Closing an energy window from both sides: 10 electrons in 8 orbitals of FeN⁻ at 1.85 Å

FeN⁻, with its nuclei 1.85 Å apart along z. We keep 10 electrons in 8 localized ROHF/def2-TZVP orbitals of the triplet, and freeze the other 24. Filled in the mean field: 1 = s(N), 2 = σ(Fe–N), 3 = px(N), 4 = py(N). Half filled: 5 = dxy(Fe), 6 = dxz(Fe). Empty: 7 = dyz(Fe), 8 = σ*(Fe–N).

H = Σ h_pq E_pq + ½ Σ (pq|rs)(E_pq E_rs − δ_qr E_ps), where E_pq = a_p†a_q + b_p†b_q, and a and b annihilate up and down electrons. Our bounds are for this finite model, defined by these rounded integrals, with h_pq = h_qp, (pq|rs) = (qp|rs) = (rs|pq) and all others zero. Repulsion integrals under 4 were replaced by their mean field. All energies are in millihartree.
h11 = −4481, h22 = −3112, h33 = −3897, h44 = −3876, h55 = −3818, h66 = −3878, h77 = −3874, h88 = −3975, h12 = −439, h18 = 158, h28 = 623, h36 = −47, h47 = 50
(11|11) = 646, (11|22) = 292, (11|33) = 582, (11|44) = 565, (11|55) = 270, (11|66) = 287, (11|77) = 311, (11|88) = 603, (22|22) = 341, (22|33) = 288, (22|44) = 293, (22|55) = 446, (22|66) = 456, (22|77) = 443, (22|88) = 316, (33|33) = 571, (33|44) = 506, (33|55) = 283, (33|66) = 299, (33|77) = 312, (33|88) = 534, (44|44) = 544, (44|55) = 299, (44|66) = 309, (44|77) = 335, (44|88) = 521, (55|55) = 922, (55|66) = 842, (55|77) = 798, (55|88) = 315, (66|66) = 904, (66|77) = 791, (66|88) = 332, (77|77) = 814, (77|88) = 350, (88|88) = 616
(12|12) = 28, (13|13) = 111, (14|14) = 106, (16|16) = 4, (17|17) = 11, (18|18) = 117, (23|23) = 12, (24|24) = 13, (25|25) = 11, (26|26) = 10, (27|27) = 11, (28|28) = 80, (34|34) = 25, (36|36) = 21, (38|38) = 27, (47|47) = 52, (48|48) = 26, (56|56) = 35, (57|57) = 33, (67|67) = 32, (78|78) = 5
(11|12) = 51, (11|18) = 22, (11|28) = −152, (11|36) = −47, (11|47) = −89, (22|12) = 19, (22|18) = −47, (22|36) = 27, (22|47) = 35, (33|12) = 54, (33|28) = −127, (33|36) = −42, (33|47) = −66, (44|12) = 53, (44|18) = −6, (44|28) = −120, (44|36) = −30, (44|47) = −71, (55|12) = 6, (55|18) = −56, (55|28) = 59, (55|36) = 82, (55|47) = 117, (66|12) = 9, (66|18) = −57, (66|28) = 55, (66|36) = 88, (66|47) = 111, (77|12) = 13, (77|18) = −53, (77|28) = 41, (77|36) = 70, (77|47) = 109, (88|12) = 52, (88|28) = −148, (88|36) = −32, (88|47) = −65
(12|18) = −42, (12|28) = −30, (12|36) = −4, (12|47) = −8, (13|16) = −18, (13|23) = 20, (13|38) = −4, (14|17) = −32, (14|24) = 21, (14|48) = −5, (17|24) = −4, (18|36) = −13, (18|47) = −18, (23|38) = −12, (24|48) = −12, (25|58) = 5, (25|67) = −7, (26|57) = 5, (26|68) = 4, (27|56) = 6, (28|36) = 26, (28|47) = 45, (34|37) = −7, (35|56) = 5, (36|47) = 28, (37|67) = 4, (38|68) = −4, (45|57) = 7, (46|67) = 6, (48|78) = −7, (58|67) = −4

We want a narrow window on the energy E of the lowest triplet. Is the lower bound or the trial state more at fault? The variational 2-RDM (two-electron reduced density matrix) lower bound, or bootstrap, is a semidefinite program. Its unknowns are the one- and two-body moments (expectation values), and it minimizes ⟨H⟩ under conditions that the true state meets. The moments that it finds, the minimizer, need not be those of any state. They can be taken real, and averaged over spin rotations and the changes of orbitals' signs that leave H unchanged. For an open shell, averaging over rotations makes the program smaller but the bound weaker. We start with the sum rules ⟨N⟩ = 10, ⟨E_pq N⟩ = 10⟨E_pq⟩ and ⟨S²⟩ = 2, and with ⟨O†O⟩ ≥ 0 for every O that removes two electrons (the P condition), adds two (Q) or moves one (G). At each step we try further conditions, going on to larger ones, up to a limit, if none gains much. We shortlist them by their results, and from that list keep the cheapest that gains at least half as much as the best. We then try some larger trial states, and take the smallest that would gain more than that condition did. As if full CI were out of reach, we allow at most 1285 coefficients.

For orbital 1, say, n1 = E11, m1 = 2 − n1, q1 = n1 − 1, S1 is its spin, and z1, s1 and d1 project on zero, single and double occupation. A configuration lists the number of electrons in each orbital. The upper bound comes from a cheap configuration-interaction (CI) trial state, here CI in the configurations 22221100, 21211111, 02221102, 20221102, 22021102, 22201102 and 21121201, at −20790.727. Its main configurations, with their weights rounded down, are 22221100 94.0%, 21211111 3.4%, 02221102 0.68%, 22021102 0.62%, 22201102 0.55%, 21121201 0.30%. We start from the minimizer's likeliest configuration, and add others, now and later, in order of their gains in perturbation theory. Numbers are computed in floating point unless they are called proved. Proved bounds are rounded outwards. Unproved energies and gains can be off by 1 in their last digit, as we round them so that they add up. Working uses the printed numbers, an expectation value given without working uses the unrounded moments, and a 0 may be a small number rounded.

Step 1. P, Q and G give −20890.047, which leaves a gap of 99.320. We show a few of the moments, rounded, in units of 10⁻⁴. We mostly pick ones that differ a lot from the trial state's, or that a test below depends on.
moment | meaning | trial state | minimizer
n7 | electrons in dyz(Fe) | 344 | 5809
n8 | electrons in σ*(Fe–N) | 806 | 5962
m1m4 | holes in s(N) times holes in py(N) | 0 | 65
m4n7 | holes in py(N) times electrons in dyz(Fe) | 344 | 4244
S4·S5 | spin correlation of py(N) and dxy(Fe) | −32 | −1671
S4·S7 | spin correlation of py(N) and dyz(Fe) | −250 | −2003
E74 | an electron from py(N) to dyz(Fe) | 0 | 3221
Against the trial state, the minimizer changes the terms of H that move no electrons by +126.45. Among the others, it saves most on moving an electron from py(N) to dyz(Fe) (−69.16), then an electron from σ(Fe–N) to σ*(Fe–N) (−54.78), then an electron from px(N) to dxz(Fe) (−43.25).

Erdahl's T1 condition is ⟨O†O + OO†⟩ ≥ 0 for any sum O of products of three annihilators. The three-body terms cancel. T2 is like T1, but for products of a creator followed by two annihilators. The negative eigenvalues of the whole T1 matrix, over spin orbitals, add up to −13262 in those units, with most weight on products of the orbitals 478 (8%), 368 (6%), 288 (5%) and 477 (4%). Those of T2 add up to −45591, led by 4†47 (4%), 4†45 (3%), 3†36 (3%) and 4†46 (2%).

To find the numbered tests, we scan thousands of simple inequalities at the minimizer, and pick a few that it breaks, favouring short ones with a large estimated gain.

(1) An odd number of electrons in s(N) and py(N) leaves a net spin. With Y = m1 − m4 + 2 n7 − 1 and T = S1 − S4, Y + 2Tz is odd, so its square is at least 1, and averaging over rotations gives 3Y² + 4T² ≥ 3.
⟨Y²⟩ = ⟨1 − m1 + 3 m4 + 2 z1 + 2 z4 + 8 d7 − 2 m1m4 + 4 m1n7 − 4 m4n7⟩ = 10000 − 216 + 3(3457) + 2(15) + 2(247) + 8(160) − 2(65) + 4(127) − 4(4244) = 5361
⟨T²⟩ = ⟨¾ s1 + ¾ s4 − 2 S1·S4⟩ = ¾(186) + ¾(2962) − 2(−3) = 2367
⟨3Y² + 4T² − 3⟩ = 3(5361) + 4(2367) − 30000 = −4449, which is impossible. The trial state gives 1323. Mixing in 4449/5772 ≈ 77% of the trial state would repair it, so alone it can close at most that much of the gap.

(2) The spin of py(N) can't pair fully with dxy(Fe) and dyz(Fe) at once. They have spin j ≤ 1, and its product with a spin ½ is at least −(j + 1)/2. So S4·(S5 + S7) ≥ −s4.
⟨s4 + S4·S5 + S4·S7⟩ = 2962 + (−1671) + (−2003) = −712, which is impossible. The trial state gives 61.

Braces limit O to some orbitals. Three sets in braces give the orbitals for each of O's three factors. Doublet or quartet limits O to that spin. We can ask that a few orbitals have a positive reduced density matrix, with only the electron numbers and spins that the other orbitals can complete. Its higher moments are new unknowns, shared with any other condition on those orbitals.
A condition's cost is its number of Lagrange multipliers: one for an equation or inequality, and r(r + 1)/2 for each spin block with r rows, which makes 6304 for P, Q and G. Its least eigenvalue is that of its matrix at the current minimizer, in the moments' units, with a row for each distinct product of operators. Its gain is the rise in the bound when we add it and solve again. A density matrix has a row for each allowed state. Higher moments are chosen to make the least eigenvalue as large as possible, even where kept conditions share them.
To search for good orbitals for a type of condition, we estimate the gains of many choices, solve with up to three of the most promising, and list the best. Other candidates may just take the orbitals of a numbered test. In all we solve with 10 conditions, and list 6.
condition | cost | least eigenvalue | gain
(1) alone | 1 | – | 0.488
T2 on {4,5} | 39 | −51 | 0.022
density matrix of {4,5,7} | 104 | −27 | 2.506
(2) for every choice of orbitals | 168 | – | 0.633
T1 on {2,4,7,8} | 220 | −558 | 2.631
doublet T1 on {2,4,7}{4,7,8}{2,5,7,8} | 595 | −558 | 3.150
We keep the density matrix of {4,5,7}, and the gap falls to 96.814.

We can also lower the upper bound. The trial state has 17 coefficients, one for each spin-adapted configuration, and we try some with more.
trial state | coefficients | fall in energy
the same CI with 22211110, 12211111, 21221101 and 22201120 added | 33 | 43.228
the same CI with 22211110, 12211111, 21221101, 22201120, 12121201, 22111210, 11221102 and 22121200 added | 43 | 45.705
CISDT (up to three electrons moved from 22221100) | 894 | 58.366
CI with at most four singly occupied orbitals | 1260 | 23.801
We move to the same CI with 22211110, 12211111, 21221101 and 22201120 added, at −20833.955, and the gap falls to 53.586.

Step 2.
moment | meaning | trial state | minimizer
m3 | holes in px(N) | 52 | 3113
m2n8 | holes in σ(Fe–N) times electrons in σ*(Fe–N) | 2648 | 3455
S3·S5 | spin correlation of px(N) and dxy(Fe) | 4 | −1626
S3·S6 | spin correlation of px(N) and dxz(Fe) | 0 | −1973
E63 | an electron from px(N) to dxz(Fe) | 88 | 2869

The negative eigenvalues of T1 add up to −13599, led by 367 (8%), 478 (8%), 378 (5%) and 368 (5%). Those of T2 add up to −46205, led by 3†36 (3%), 3†35 (2%), 2†25 (2%) and 2†28 (2%).

(3) W = 2 S3·S6 + S3·S5 vanishes unless px(N) has an unpaired electron. If only orbital 6 has one too, W ≥ −3/2, and if only 5 has, W ≥ −¾. If both have, W is ¾ in the quartet and −¾ ± ½√3 in the doublets. So, rounding down, W ≥ −(13/8) s3.
⟨(13/8) s3 + 2 S3·S6 + S3·S5⟩ = (13/8)(2927) + 2(−1973) + (−1626) ≈ −816, which is impossible. The trial state gives 33.

(4) X = n8 − m2, the electrons in σ(Fe–N) and σ*(Fe–N) less 2, takes integer values, so X² ≥ X.
⟨X⟩ = ⟨n8 − m2⟩ = 5955 − 2492 = 3463
⟨X²⟩ = ⟨m2 + n8 + 2 z2 + 2 d8 − 2 m2n8⟩ = 2492 + 5955 + 2(274) + 2(359) − 2(3455) = 2803
⟨½X(X − 1)⟩ = ½(2803) − ½(3463) = −330, which is impossible. The trial state gives 48.

We solve with 13 conditions, and list 9.
condition | cost | least eigenvalue | gain
(4) alone | 1 | – | 0.523
(3) alone | 1 | – | 0.228
(4) for every choice of orbitals | 28 | – | 0.698
density matrix of {3,5,6} | 104 | −25 | 1.407
doublet T1 on {2,8}{7,8}{1,2,4,7} | 253 | −532 | 1.342
T1 on {2,8}{7,8}{1,2,4,7} | 281 | −532 | 1.342
doublet T1 on {2,4,7}{4,7,8}{2,5,7,8} | 595 | −548 | 1.692
T1 on {1,2,4,7,8} | 875 | −561 | 1.894
density matrix of {3,4,6,7} | 879 | −9.0 | 6.376
We keep the density matrix of {3,4,6,7}, and the gap falls to 47.210.

trial state | coefficients | fall in energy
the same CI with 21201121, 12221101, 20201122 and 20211112 added | 43 | 10.778
CISD (up to two electrons moved from 22221100) | 298 | 6.107
CISDT (up to three electrons moved from 22221100) | 894 | 15.138
multireference CISD (up to two electrons moved from 22221100 or 21211111) | 937 | 16.564
We move to the same CI with 21201121, 12221101, 20201122 and 20211112 added, at −20844.733, and the gap falls to 36.432.

Step 3. The unit is now 10⁻³.
moment | meaning | trial state | minimizer
m2 | holes in σ(Fe–N) | 311 | 242
m3 | holes in px(N) | 4 | 286
q6 | excess electrons in dxz(Fe) | 1 | −220
S3·S6 | spin correlation of px(N) and dxz(Fe) | 0 | −170
E63 | an electron from px(N) to dxz(Fe) | 9 | 250
Against the trial state, the minimizer changes the terms of H that move no electrons by −35.43. Among the others, it saves most on moving an electron from px(N) to dxz(Fe) (−38.89), then two electrons from σ(Fe–N) and px(N) to dxz(Fe) and σ*(Fe–N) (−13.57).

The negative eigenvalues of T1 add up to −1074, led by 478 (8%), 288 (6%), 368 (5%) and 278 (5%). Those of T2 add up to −3804, led by 2†25 (3%), 2†28 (3%), 2†27 (2%) and 2†26 (2%).

(5) X = −q5 − q6, or 2 less the electrons in dxy(Fe) and dxz(Fe), takes integer values, so X² ≥ X.
⟨X⟩ = ⟨−q5 − q6⟩ = −(−28) − (−220) = 248
⟨X²⟩ = ⟨2 − s5 − s6 + 2 q5q6⟩ = 2000 − 961 − 752 + 2(−55) = 177
⟨½X(X − 1)⟩ = ½(177) − ½(248) = −35.5, which is impossible. The trial state gives 1.5.

(6) An odd number of electrons in s(N) and σ(Fe–N) leaves a net spin. With Y = m1 + m2 − 2 n8 + 1 and T = S1 + S2, Y + 2Tz is odd, so 3Y² + 4T² ≥ 3.
⟨Y²⟩ = ⟨1 + 3 m1 + 3 m2 + 2 z1 + 2 z2 + 8 d8 + 2 m1m2 − 4 m1n8 − 4 m2n8⟩ = 1000 + 3(21) + 3(242) + 2(2) + 2(28) + 8(35) + 2(2) − 4(30) − 4(334) = 677
⟨T²⟩ = ⟨¾ s1 + ¾ s2 + 2 S1·S2⟩ = ¾(17) + ¾(186) + 2(−1) ≈ 150
⟨3Y² + 4T² − 3⟩ = 3(677) + 4(150) − 3000 = −369, which is impossible. The trial state gives 39.

We solve with 19 conditions, and list 9. From a long list like this one we also drop some at random, but never the best of all.
condition | cost | least eigenvalue | gain
density matrix of {5,6} | 15 | −4.4 | 0.824
density matrix of {1,2,8} | 104 | −1.9 | 0.552
(6) for every choice of orbitals | 168 | – | 0.169
density matrices of {2,3,8}, {2,5,8} and {4,7,8} | 312 | −3.7 | 2.247
T1 on {1,2,4,7,8} | 875 | −49 | 1.814
density matrix of {2,4,7,8} | 879 | −1.2 | 5.108
quartet T2 on {1,2,8}†{1,4,5,6,7,8}{2,4,5,6,7,8} | 2016 | −26 | 0.491
T1 on {2,5,6}{2,5,6,8}{1,2,3,6,7,8} | 2398 | −37 | 2.740
T1 on {2,3,4,6,7,8} | 2695 | −48 | 2.703
We keep the density matrix of {2,4,7,8}, and the gap falls to 31.324.

trial state | coefficients | fall in energy
the same CI with 22111210 and 12201121 added | 49 | 2.250
CI with at most two singly occupied orbitals | 420 | −67.940
CISDT (up to three electrons moved from 22221100) | 894 | 4.360
multireference CISD (up to two electrons moved from 22221100 or 21211111) | 937 | 5.786
We move to multireference CISD (up to two electrons moved from 22221100 or 21211111), at −20850.519, and the gap falls to 25.538.

Step 4.
moment | meaning | trial state | minimizer
m3 | holes in px(N) | 16 | 316
q6 | excess electrons in dxz(Fe) | 9 | −243
q5q6 | excess electrons in dxy(Fe) times excess electrons in dxz(Fe) | 0 | −45
S3·S6 | spin correlation of px(N) and dxz(Fe) | 0 | −188
E63 | an electron from px(N) to dxz(Fe) | 18 | 280

The negative eigenvalues of T1 add up to −793, led by 368 (11%), 268 (6%), 557 (6%) and 256 (5%). Those of T2 add up to −2723, led by 2†25 (3%), 6†38 (2%), 2†28 (2%) and 2†26 (2%).

(7) X = m1 − q5 − q6, or 4 less the electrons in s(N), dxy(Fe) and dxz(Fe), takes integer values, so X² ≥ X.
⟨X⟩ = ⟨m1 − q5 − q6⟩ = 23 − (−17) − (−243) = 283
⟨X²⟩ = ⟨2 + m1 + 2 z1 − s5 − s6 − 2 m1q5 − 2 m1q6 + 2 q5q6⟩ = 2000 + 23 + 2(3) − 966 − 729 − 2(−3) − 2(0) + 2(−45) = 250
⟨½X(X − 1)⟩ = ½(250) − ½(283) = −16.5, which is impossible. The trial state gives 12.6. So alone it can close at most 16.5/29.1 ≈ 57% of the gap.

We solve with 10 conditions, and list 7.
condition | cost | least eigenvalue | gain
(7) alone | 1 | – | 0.158
(7) for every choice of orbitals | 56 | – | 0.158
density matrices of {1,2,8}, {2,5,8}, {3,5,6} and {3,6,8} | 416 | −3.2 | 2.237
T2 on {3,5,6} | 423 | −15 | 0.183
density matrix of {2,3,6,8} | 879 | −1.3 | 2.725
T1 on {2,5,6}{5,6,8}{3,5,6,7} | 1039 | −51 | 2.951
T1 on {2,5,6}{2,5,6,8}{1,2,3,6,7,8} | 2398 | −51 | 3.221
We keep the density matrices of {1,2,8}, {2,5,8}, {3,5,6} and {3,6,8}, and the gap falls to 23.301.

trial state | coefficients | fall in energy
the same CI with 22101220, 02201122 and 20101222 added | 940 | 0.218
the same CI with 22101220, 02201122, 20101222, 02111212, 12121021, 11121202, 22001122 and 11101222 added | 953 | 0.333
multireference CISD (up to two electrons moved from 22221100, 21211111 or 22211110) | 962 | 0.096
The condition gained more, so the trial state stays.

Step 5. The unit is now 10⁻⁴.
moment | meaning | trial state | minimizer
m3 | holes in px(N) | 157 | 2377
s6 | dxz(Fe) singly occupied | 9876 | 7897
S3·S6 | spin correlation of px(N) and dxz(Fe) | −1 | −1207
E63 | an electron from px(N) to dxz(Fe) | 183 | 2165
E82E63 | electrons from σ(Fe–N) to σ*(Fe–N) and from px(N) to dxz(Fe) | −644 | −2926
Against the trial state, the minimizer changes the terms of H that move no electrons by −29.75. Among the others, it saves most on moving an electron from px(N) to dxz(Fe) (−27.55), then two electrons from σ(Fe–N) and px(N) to dxz(Fe) and σ*(Fe–N) (−11.87).

The negative eigenvalues of T1 add up to −5927, led by 268 (9%), 368 (9%), 267 (5%) and 557 (5%). Those of T2 add up to −20508, led by 2†26 (3%), 5†38 (2%), 4†47 (2%) and 2†28 (2%).

We solve with 9 conditions, and list 5.
condition | cost | least eigenvalue | gain
density matrix of {2,3,6,8} | 879 | −7.9 | 2.293
doublet T1 on {2,5}{2,6,8}{3,4,5,6,7,8} | 1326 | −253 | 1.471
T2 on {2,3,6,8} | 2380 | −137 | 0.239
T1 on {2,5,6}{2,5,6,8}{1,2,3,6,7,8} | 2398 | −364 | 2.281
T1 on {2,6,7,8}{2,3,5,6,7}{2,4,5,6,7,8} | 5155 | −383 | 3.369
We keep the density matrix of {2,3,6,8}, and the gap falls to 21.008.

trial state | coefficients | fall in energy
the same CI with 22101220, 02201122 and 20101222 added | 940 | 0.218
the same CI with 22101220, 02201122, 20101222, 02111212, 12121021, 11121202, 22001122 and 11101222 added | 953 | 0.333
multireference CISD (up to two electrons moved from 22221100, 21211111 or 22211110) | 962 | 0.096
The condition gained more, so the trial state stays.

Step 6.
moment | meaning | trial state | minimizer
m3 | holes in px(N) | 157 | 1755
s6 | dxz(Fe) singly occupied | 9876 | 8397
q5n7 | excess electrons in dxy(Fe) times electrons in dyz(Fe) | −5 | −462
q6n7 | excess electrons in dxz(Fe) times electrons in dyz(Fe) | 15 | −1334
E63 | an electron from px(N) to dxz(Fe) | 183 | 1642

The negative eigenvalues of T1 add up to −4523, led by 258 (8%), 556 (7%), 458 (6%) and 257 (5%). Those of T2 add up to −18543, led by 5†48 (2%), 5†47 (2%), 5†28 (2%) and 5†56 (2%).

(8) X = q5 + q6 + n7, the electrons in dxy(Fe), dxz(Fe) and dyz(Fe) less 2, takes integer values, so X² ≥ X.
⟨X⟩ = ⟨q5 + q6 + n7⟩ = −244 + (−1171) + 5144 = 3729
⟨X²⟩ = ⟨2 + n7 − s5 − s6 + 2 d7 + 2 q5q6 + 2 q5n7 + 2 q6n7⟩ = 20000 + 5144 − 9504 − 8397 + 2(257) + 2(−309) + 2(−462) + 2(−1334) = 3547
⟨½X(X − 1)⟩ = ½(3547) − ½(3729) = −91, which is impossible. The trial state gives 185.

We solve with 10 conditions, and list 7.
condition | cost | least eigenvalue | gain
(8) for every choice of orbitals | 56 | – | 0.066
density matrix of {5,6,7} | 104 | −2.0 | 0.653
density matrices of {1,2,3}, {1,2,4}, {1,2,5} and {1,2,7} | 416 | −0.42 | 0.167
density matrix of {4,5,6,7} | 879 | −2.0 | 2.953
T2 on {1,2,4,7} | 2380 | −9.3 | 0.134
T1 on {2,6,7,8}{2,3,5,6,7}{2,4,5,6,7,8} | 5155 | −421 | 2.727
T1 on {2,3,4,5,6,7,8} | 6958 | −425 | 2.863
We keep the density matrix of {4,5,6,7}, and the gap falls to 18.055.

trial state | coefficients | fall in energy
the same CI with 22101220, 02201122 and 20101222 added | 940 | 0.218
the same CI with 22101220, 02201122, 20101222, 02111212, 12121021, 11121202, 22001122 and 11101222 added | 953 | 0.333
multireference CISD (up to two electrons moved from 22221100, 21211111 or 22211110) | 962 | 0.096
The condition gained more, so the trial state stays.

We stop here, at our limit of six steps.

T2′ extends T2 by letting each of its two squares add its own single annihilators, on any of the same orbitals, to O.
These six additions cost 4036. Leaving out each addition in turn would lose 0.000, 4.301, 4.290, 2.366, 2.963 and 2.953. So the density matrix of {4,5,7} could now be dropped. For comparison, with the last trial state, P, Q and G would leave 29.065 with all of T1 at a cost of 15792, or 12.626 with all of T2′ at a cost of 164856.

For the member of the multiplet with Sz = S, which S₊ annihilates, instead of the average over rotations, P, Q and G alone would cost 18200 and leave an energy gap of 23.693.

For the conditions that we kept, the Lagrange multipliers write H as a constant plus terms with nonnegative expectation values (a sum-of-squares certificate, too long to print). Rounding them and the trial state, checking in exact arithmetic and rounding the result outwards proves −20868.575 ≤ E ≤ −20850.519.
Evaluating the certificate in the trial state shows where the remaining gap is, rounded so as to add up: 0.703 in P, 1.637 in Q, 7.772 in G, 1.597 in the density matrix of {3,4,6,7}, 3.068 in the density matrix of {2,4,7,8}, 1.089 in the density matrices of {1,2,8}, {2,5,8}, {3,5,6} and {3,6,8}, 1.426 in the density matrix of {2,3,6,8} and 0.763 in the density matrix of {4,5,6,7}. The other condition has under 0.001. Full CI, which is affordable here, gives −20850.885, so 0.366 of the gap is the trial state's own error.